Building the Kantorovich potential of four electrons on 9 sites of a square lattice

A finite lattice model has four electrons, at most one per site. The sites are A (1,0), B (2,0), C (3,0), D (1,1), E (2,1), F (3,1), G (4,1), H (0,2), J (1,2):

    A B C
    D E F G
  H J

The Coulomb pair energy 100/r is rounded to w = 100, 71, 50, 45, 35, 33, 32, 28, 24 at squared distances r² = 1, 2, 4, 5, 8, 9, 10, 13, 17. The mean occupations are ρ = A 0.5, B 0.4, C 0.3, D 0.9, E 0.5, F 0.3, G 0.2, H 0.4, J 0.5. A plan is a mixture of configurations (lists of occupied sites) with these means, and V is the least mean repulsion of any plan. No quantum state with these occupations has less.

The pair energies are
    B   C   D   E   F   G  H   J
A 100  50 100  71  45  32 45  50
B     100  71 100  71  45 35  45
C          45  71 100  71 28  35
D             100  50  33 71 100
E                 100  50 45  71
F                     100 32  45
G                         24  32
H                            100

Given any potential u on the sites, call a configuration's repulsion minus its sum of u its net energy. If c is the lowest of the 126 net energies, averaging gives V ≥ c + Σ u_i ρ_i. Start from the Hartree potential Σ_{j≠i} w_ij ρ_j, rounded: u = A 243, B 261, C 214, D 242, E 280, F 231, G 166, H 196, J 239. The lowest is ACEJ, with c = 348 − 243 − 214 − 280 − 239 = −628, so V ≥ −628 + 948.3 = 320.3.

If every lowest configuration has at most k electrons in a set S, but ρ(S) > k, raising u on S by δ gains δ(ρ(S) − k), until a fuller configuration ties. Each step scans many sets for an S with a large gain. It lists the configurations that are lowest, then one that ties with them soonest and its present net energy. A site written twice counts double, and is raised by 2δ.
1. S = D has ρ = 0.9 but gets none from ACEJ. BDFH has 1 there, at 330 − 261 − 242 − 231 − 196 = −600, so δ = 28. Now u = (243, 261, 214, 270, 280, 231, 166, 196, 239), c = −628, V ≥ 345.5.
2. S = ABDE has ρ = 2.3 but gets 2 from ACEJ, BDFH. ABEJ has 3 there, at 437 − 243 − 261 − 280 − 239 = −586, so δ = 42. Now u = (285, 303, 214, 312, 322, 231, 166, 196, 239), c = −712, V ≥ 358.1.
3. S = ADHJ has ρ = 2.3 but gets 2 from ABEJ, ACEJ, BDFH. ADEH has 3 there, at 432 − 285 − 312 − 322 − 196 = −683, so δ = 29. Now u = (314, 303, 214, 341, 322, 231, 166, 225, 268), c = −770, V ≥ 366.8.
4. S = CDG has ρ = 1.4 but gets at most 1 from ABEJ, ACEJ, ADEH, BDFH. ACDJ has 2 there, at 380 − 314 − 214 − 341 − 268 = −757, so δ = 13. Now u = (314, 303, 227, 354, 322, 231, 179, 225, 268), c = −783, V ≥ 372.
5. S = CDEFGHJ has ρ = 3.1 but gets 3 from ACDJ, ACEJ, ADEG, ADEH, BDFH. CDEH has 4 there, at 360 − 227 − 354 − 322 − 225 = −768, so δ = 15. Now u = (314, 303, 242, 369, 337, 246, 194, 240, 283), c = −828, V ≥ 373.5.
6. S = DEFJ has ρ = 2.2 but gets 2 from ACDJ, ACEJ, ADEG, ADEH, BDFH, CDEH. ADFJ has 3 there, at 390 − 314 − 369 − 246 − 283 = −822, so δ = 6. Now u = (314, 303, 242, 375, 343, 252, 194, 240, 289), c = −840, V ≥ 374.7.
7. S = GHJ has ρ = 1.1 but gets 1 from ACDJ, ACEJ, ADEG, ADEH, ADFJ, BDFH, CDEH. BDGJ has 2 there, at 326 − 303 − 375 − 194 − 289 = −835, so δ = 5. Now u = (314, 303, 242, 375, 343, 252, 199, 245, 294), c = −845, V ≥ 375.2.
8. S = ABBCDDEEFJ has ρ = 5.2 but gets 5 from ACDJ, ACEJ, ADEG, ADEH, ADFJ, BDFH, BDGJ, CDEH. BDEH has 6 there, at 422 − 303 − 375 − 343 − 245 = −844, so δ = 1. Now u = (315, 305, 243, 377, 345, 253, 199, 245, 295), c = −850, V ≥ 375.4.

The lowest configurations can now be mixed into ρ, and such a plan attains the bound:
probability | configuration | repulsion | sum of u
0.2 | ADFJ | 100 + 45 + 50 + 50 + 100 + 45 = 390 | 1240
0.2 | BDEH | 71 + 100 + 35 + 100 + 71 + 45 = 422 | 1272
0.1 | ACDJ | 50 + 100 + 50 + 45 + 35 + 100 = 380 | 1230
0.1 | ACEJ | 50 + 71 + 50 + 71 + 35 + 71 = 348 | 1198
0.1 | ADEG | 100 + 71 + 32 + 100 + 33 + 50 = 386 | 1236
0.1 | BDFH | 71 + 71 + 35 + 50 + 71 + 32 = 330 | 1180
0.1 | BDGJ | 71 + 45 + 45 + 33 + 100 + 32 = 326 | 1176
0.1 | CDEH | 45 + 71 + 28 + 100 + 71 + 45 = 360 | 1210
Hence V = 0.2·390 + 0.2·422 + 0.1·380 + 0.1·348 + 0.1·386 + 0.1·330 + 0.1·326 + 0.1·360 = 375.4, which is 98.71 below the mean field, Σ_{i<j} w_ij ρ_i ρ_j = 474.11. Relative to that 98.71, the gap was 56% initially, 18% after step 2, 3.4% after step 4, 0.71% after step 6 and 0.20% after step 7.

An error in the potential leaves the bound valid, at this price:
change | a lowest configuration | change in c | change in Σ u_i ρ_i | loss
u_D + 5 | ACDJ | −5 | 4.5 | 0.5
u_D − 5 | ACEJ | 0 | −4.5 | 4.5
u_E + 5 | ACEJ | −5 | 2.5 | 2.5
u_E − 5 | ACDJ | 0 | −2.5 | 2.5
u_B + 5 | BDEH | −5 | 2 | 3
u_B − 5 | ACDJ | 0 | −2 | 2
u_C + 5 | ACDJ | −5 | 1.5 | 3.5
u_C − 5 | ADEG | 0 | −1.5 | 1.5